Weighted clusters for the spin-1/2 XXZ model on a five-coordinated tetragonal net, J = (−0.8, 1, 1), Δ = 0.5

Spins 1/2 sit on an infinite five-coordinated tetragonal net. Its 3D cell has eight sites (A1 to A8), and A2(0,0,1) is A2 shifted by (0,0,1) cells. Each cell's 20 bonds form three symmetry classes:
class 1, J₁ = −0.8: A1–A5, A2–A7, A3–A8, A4–A6 (making dimers)
class 2, J₂ = 1: A1–A2, A1–A2(0,0,1), A3–A4, A3–A4(0,0,−1), A5–A7, A5–A7(0,0,1), A6–A8, A6–A8(0,0,1) (making chains)
class 3, J₃ = 1: A1–A4(0,−1,−1), A1–A6, A2–A3, A2–A8(−1,0,0), A3–A7(0,1,1), A4–A5(1,1,0), A5–A6(−1,0,0), A7–A8(−1,−1,0) (making chains)
H = Σ J (SˣᵢSˣⱼ + SʸᵢSʸⱼ + Δ SᶻᵢSᶻⱼ) counts each bond once, with Δ = 0.5 and ħ = 1. Bound the ground-state energy per site, e.

Bounds are rounded outwards (lower ones down, upper ones up). Unless stated otherwise, gaps and percentages come from the printed numbers.

Let t₁, t₂, t₃ be the means of ⟨SˣSˣ + SʸSʸ⟩ over each class and z₁, z₂, z₃ those of ⟨SᶻSᶻ⟩ over each class. Then e = −0.4 t₁ + t₂ + t₃ − 0.2 z₁ + 0.5 z₂ + 0.5 z₃. One bond splits by its total Sᶻ, with levels −0.3, 0.5, −0.1 in class 1; −0.625, 0.375, 0.125 in classes 2 and 3. Term by term, e ≥ −(1/2) × 0.3 − 2 × 0.625 = −1.4000.

Any state bounds e from above. These repeat a unit along the given cell vectors, perhaps with commuting or disjoint gates on top, so that interval arithmetic can evaluate them on the infinite lattice.
optimized unit | repeated by | e ≤
eight unentangled spins | (1,0,0) (0,1,0) (0,0,1) | −0.6 + 10⁻⁶
eight spins with 20 commuting gates exp(−iθSᶻSᶻ), one a bond, in local axes | (1,0,0) (0,1,0) (0,0,1) | −0.6701
one 16-site cluster | (1,0,0) (0,1,0) (0,0,2) | −0.6466
one 16-site cluster joined by four 4-site gates | (1,0,0) (0,1,0) (0,0,2) | −0.6707

For Anderson's cluster bound, spread one cell's total couplings, −3.2 for t₁, 8 for t₂, 8 for t₃, −1.6 for z₁, 4 for z₂ and 4 for z₃, over the matching terms in a cluster, to make an operator W. Averaged over its symmetry copies, ⟨W⟩ = 8e in the ground state, so e ≥ λ/8 for its lowest eigenvalue λ. The weights can be tuned, and other terms added with weights that cancel over equivalent places, since neither changes that average. These are six of 50 clusters tried with tuned weights, each the best trade-off of bound and simplicity in its size range, except V, picked as a weaker contrast:
I, a class-3 bond with four of its eight neighbours: A1, A4(0,−1,−1), A3(0,−1,0), A2, A5, A3(0,−1,−1)
II, A1 with its five neighbours and two further sites: A1, A5, A2(0,0,1), A2, A4(0,−1,−1), A6, A7, A3
III, a class-1 bond with its eight neighbours: A1, A5, A2, A7, A2(0,0,1), A7(0,0,1), A6(−1,0,0), A4(0,−1,−1), A6, A4(−1,−1,0)
IV, a square with eight of its twelve neighbours: A1, A2, A7, A5, A6(−1,0,0), A4(0,−1,−1), A8(−1,0,0), A3(0,−1,−1), A2(0,0,1), A7(0,0,1), A6, A4(−1,−1,0)
V, a class-1 bond with its eight neighbours and two further sites: A1, A5, A2, A7, A2(0,0,1), A7(0,0,1), A6(−1,0,0), A4(0,−1,−1), A6, A4(−1,−1,0), A4, A6(−1,−1,0)
VI, a square with eight of its twelve neighbours and two further sites: A1, A2, A7, A5, A6(−1,0,0), A4(0,−1,−1), A8(−1,0,0), A3(0,−1,−1), A2(0,0,1), A7(0,0,1), A6, A4(−1,−1,0), A3(0,−1,0), A8(−1,0,1)

The table has certified lower bounds on e, with the number of free weights in brackets. The gap is from a row's best bound to the best trial state's energy, relative to that energy's magnitude, 0.6707.
cluster | sites | bonds by class | equal weights | tuned weights | added pair terms | added four-site terms | gap | seconds
I | 6 | 1+3+1 | −0.8482 | −0.8461 (4) | −0.8324 (8) | none free | 24% | 0.2
II | 8 | 2+3+3 | −0.8513 | −0.7594 (10) | −0.7417 (22) | not run | 11% | 0.5
III | 10 | 3+4+4 | −0.7587 | −0.7376 (8) | −0.7323 (14) | not run | 9.2% | 0.7
IV | 12 | 3+6+6 | −0.7752 | −0.7290 (12) | −0.7204 (26) | not run | 7.4% | 3
V | 12 | 5+4+4 | −0.7605 | −0.7358 (10) | −0.7246 (22) | not run | 8.0% | 3
VI | 14 | 3+8+8 | −0.7653 | −0.7222 (16) | −0.7125 (42) | not run | 6.2% | 18
On VI, tuned weights close 46% of the gap from −0.7653 and added pair terms 10%.

Number the sites of IV from 1 to 12. Each row's terms share its weight evenly.
for | terms | equal weight | mean in a ground state of that W | tuned weight
t₁ | 1–4 | −16/15 | 0.197 | −4.7
t₁ | 2–3 | −16/15 | 0.239 | 0.9
t₁ | 9–10 | −16/15 | 0.314 | 0.6
t₂ | 1–2, 3–4 | 8/3 | −0.260 | 3.8
t₂ | 1–9, 4–10 | 8/3 | −0.293 | 2.8
t₂ | 5–7, 6–8 | 8/3 | −0.360 | 1.4
t₃ | 1–6, 4–5 | 8/3 | −0.252 | 4.6
t₃ | 1–11, 4–12 | 8/3 | −0.323 | 2.4
t₃ | 2–7, 3–8 | 8/3 | −0.312 | 1
z₁ | 1–4 | −8/15 | −0.004 | −2.9
z₁ | 2–3 | −8/15 | −0.030 | 0.9
z₁ | 9–10 | −8/15 | −0.079 | 0.4
z₂ | 1–2, 3–4 | 4/3 | −0.052 | 1.8
z₂ | 1–9, 4–10 | 4/3 | −0.065 | 2.6
z₂ | 5–7, 6–8 | 4/3 | −0.136 | −0.4
z₃ | 1–6, 4–5 | 4/3 | −0.055 | 1.2
z₃ | 1–11, 4–12 | 4/3 | −0.084 | 3.3
z₃ | 2–7, 3–8 | 4/3 | −0.103 | −0.5
Equal weights let t₂ be −0.360 on 5–7 but −0.260 on the equivalent 1–2. Tuning gives these two terms the weights 0.70 and 1.9, and both means become −0.292 in a mixture of the tuned W's lowest states. For total Sᶻ = 0, 1, 2, 3, 4, W's lowest levels are −5.8331, −5.7855, −5.6301, −5.3352, −4.8564, and no other sector goes below the least of them. With these rounded weights, interval Cholesky factorization proves W ≥ −5.8332, so e ≥ −0.7292. The table's −0.7290 comes from a separate certificate, with the weights tuned to seven decimals.

That optimum still tells apart operators that the lattice makes equivalent. Added terms equalize the sets (a), (b) and (c) in turn, each the best of up to four tried, using five of the 14 further free weights.
set | added terms | mean just before its turn | weight
(a) | SˣSˣ + SʸSʸ on 1–8, 4–7 | 0.218 | −1.1
(a) | SˣSˣ + SʸSʸ on 2–11, 3–12 | 0.263 | 2
(a) | SˣSˣ + SʸSʸ on 5–9, 6–10 | 0.238 | −0.9
(b) | Sᶻ₁Sᶻ₈, Sᶻ₄Sᶻ₇ | −0.001 | 0
(b) | Sᶻ₂Sᶻ₁₁, Sᶻ₃Sᶻ₁₂ | 0.005 | 1.3
(b) | Sᶻ₆Sᶻ₁₀, Sᶻ₅Sᶻ₉ | −0.013 | −1.3
(c) | SˣSˣ + SʸSʸ on 1–7, 4–8 | 0.227 | −1.2
(c) | SˣSˣ + SʸSʸ on 5–10, 6–9 | 0.244 | 1.2
The 18 earlier weights are now −4.2, 0.1, 0.9, 4, 4.4, −0.4, 4.6, 3.5, −0.1, −2.3, 0.1, 0.6, 1.7, 1.3, 1, 1.2, 2.4, 0.4. With this rounding, W ≥ −5.7704, so e ≥ −0.7213, a gain of 0.0079. With unrounded weights, the three steps bring 65%, 20% and 15% of the gain. The table's −0.7204 comes from a separate certificate, with all 26 free weights tuned to seven decimals.

The best lower bound is the table's entry for VI with added pair terms, whose certificate isn't printed. So −0.7125 ≤ e ≤ −0.6707, which is 0.0707 to 0.1125 below the unentangled state's −0.6. Quantum Monte Carlo on 768 sites at temperature 1/40 gives an uncertified −0.6766 ± 0.0002, 86% of the way from the lower bound to the upper.
uncertified mean | optimum of cluster VI | best trial state | difference × coefficient in e
t₁ | 0.2284 | 0.2220 | 0.0026
t₂ | −0.2812 | −0.2680 | 0.0132
t₃ | −0.2863 | −0.2703 | 0.0160
z₁ | −0.0116 | −0.0038 | −0.0016
z₂ | −0.0552 | −0.0430 | 0.0061
z₃ | −0.0566 | −0.0457 | 0.0055
The last column adds up to 0.0418, which is cluster VI's gap.

Retuning cluster IV, without added terms, at other values of Δ gives these bounds, beside some of its uncertified means:
Δ | e ≥ | z₁ | z₂ | z₃
−0.1 | −0.6741 | −0.04 | −0.04 | −0.04
0.1 | −0.6897 | −0.03 | −0.05 | −0.05
0.3 | −0.7080 | −0.02 | −0.05 | −0.05
0.7 | −0.7528 | −0.005 | −0.06 | −0.06
0.9 | −0.7791 | 0.003 | −0.07 | −0.07
1.3 | −0.9149 | 0.17 | −0.20 | −0.20
Used as a trial state at another Δ, the original ground state has energy e + (−0.4 z₁ + z₂ + z₃)(Δ − 0.5), which can't be below that row's bound. Since e ≤ −0.6707, Δ = 0.9 gives −0.4 z₁ + z₂ + z₃ ≥ (−0.7791 + 0.6707)/0.4 ≥ −0.271 and Δ = −0.1 gives −0.4 z₁ + z₂ + z₃ ≤ (−0.6741 + 0.6707)/(−0.6) ≤ 0.006.